Euler–Rayleigh sums for a finite-range well in three dimensions

(a) A particle in three dimensions has H = p² − λv, with ħ = 1, v = 1 + r for r < 1 and v = 0 beyond. Enclose the coupling λ₁ above which it has a negative level with angular momentum ℓ = 1. Also bound the next such coupling λ₂ with the same symmetry.
(b) As in (a), with v = 1 + 2r in place of 1 + r.

Bounds are rounded outwards (lower ones down, upper ones up). Gaps and percentages come from the rounded numbers as printed.

(a) Writing ψ = rYf(r), with Y a spherical harmonic, makes f a radial function in 5 dimensions, with ∇²f = f″ + 4f′/r and weight r⁴. At zero energy f ∝ 1/r³ outside, so f′(1) = −3f(1). The regular solution of −∇²f = λvf is Σ(−λ)ᵏfₖ, with f₀ = 1, and each rⁿ in vfₖ puts rⁿ⁺²/((n + 2)(n + 5)) into fₖ₊₁. With cₖ = fₖ(1) + fₖ′(1)/3, Σ(−λ)ᵏcₖ is entire of order ½ and equals Π(1 − λ/λⱼ). Newton's identities give sₖ = Σλⱼ⁻ᵏ, and sₖ^(−1/k) < λ₁ < sₖ₋₁/sₖ.

Order 1:
  f₁ = r²/10 + r³/18
  c₁ = 1/6 + 1/9 = 5/18
  s₁ = c₁ = 5/18
so λ₁ ≥ 3.6.

Order 2:
  f₂ = r⁴/280 + 7r⁵/1800 + r⁶/972
  c₂ = 1/120 + 7/675 + 1/324 = 353/16200
  s₂ = c₁s₁ − 2c₂ = 25/324 − 353/8100 = 68/2025
so λ₁ ≥ 5.45 and λ₁ ≤ 8.28.

Order 3:
  f₃ = r⁶/15120 + 47r⁷/441000 + 239r⁸/4276800 + r⁹/104976
  c₃ = 1/5040 + 47/132300 + 239/1166400 + 1/26244 = 81959/102876480
  s₃ = c₁s₂ − c₂s₁ + 3c₃ = 34/3645 − 353/58320 + 81959/34292160 = 194267/34292160
so λ₁ ≥ 5.609 and λ₁ ≤ 5.928.

So 5.609 ≤ λ₁ ≤ 5.928, a gap of 5.7% of λ₁ itself. Numerically (uncertified) λ₁ ≈ 5.6328. On the same scale the lower bounds 3.600, 5.450 and 5.609 miss it by 36%, 3.2% and 0.42%, and the upper bounds 8.280 and 5.928 by 47% and 5.2%.

Removing the first term from s₂, which works best, gives λ₂ ≥ (68/2025 − 1/5.928²)^(−1/2) ≥ 13.9, against about 25.1 (uncertified).

(b) Order 1:
  f₁ = r²/10 + r³/9
  c₁ = 1/6 + 2/9 = 7/18
  s₁ = c₁ = 7/18
so λ₁ ≥ 2.57.

Order 2:
  f₂ = r⁴/280 + 7r⁵/900 + r⁶/243
  c₂ = 1/120 + 14/675 + 1/81 = 671/16200
  s₂ = c₁s₁ − 2c₂ = 49/324 − 671/8100 = 277/4050
so λ₁ ≥ 3.82 and λ₁ ≤ 5.69.

Order 3:
  f₃ = r⁶/15120 + 47r⁷/220500 + 239r⁸/1069200 + r⁹/13122
  c₃ = 1/5040 + 47/66150 + 239/291600 + 2/6561 = 130741/64297800
  s₃ = c₁s₂ − c₂s₁ + 3c₃ = 1939/72900 − 4697/291600 + 130741/21432600 = 142231/8573040
so λ₁ ≥ 3.92 and λ₁ ≤ 4.123.

So 3.920 ≤ λ₁ ≤ 4.123, a gap of 5.2% of λ₁ itself. Numerically (uncertified) λ₁ ≈ 3.9349. On the same scale the lower bounds 2.570, 3.820 and 3.920 miss it by 35%, 2.9% and 0.38%, and the upper bounds 5.690 and 4.123 by 45% and 4.8%.

Removing the first term from s₂, which works best, gives λ₂ ≥ (277/4050 − 1/4.123²)^(−1/2) ≥ 10.2, against about 18.4 (uncertified).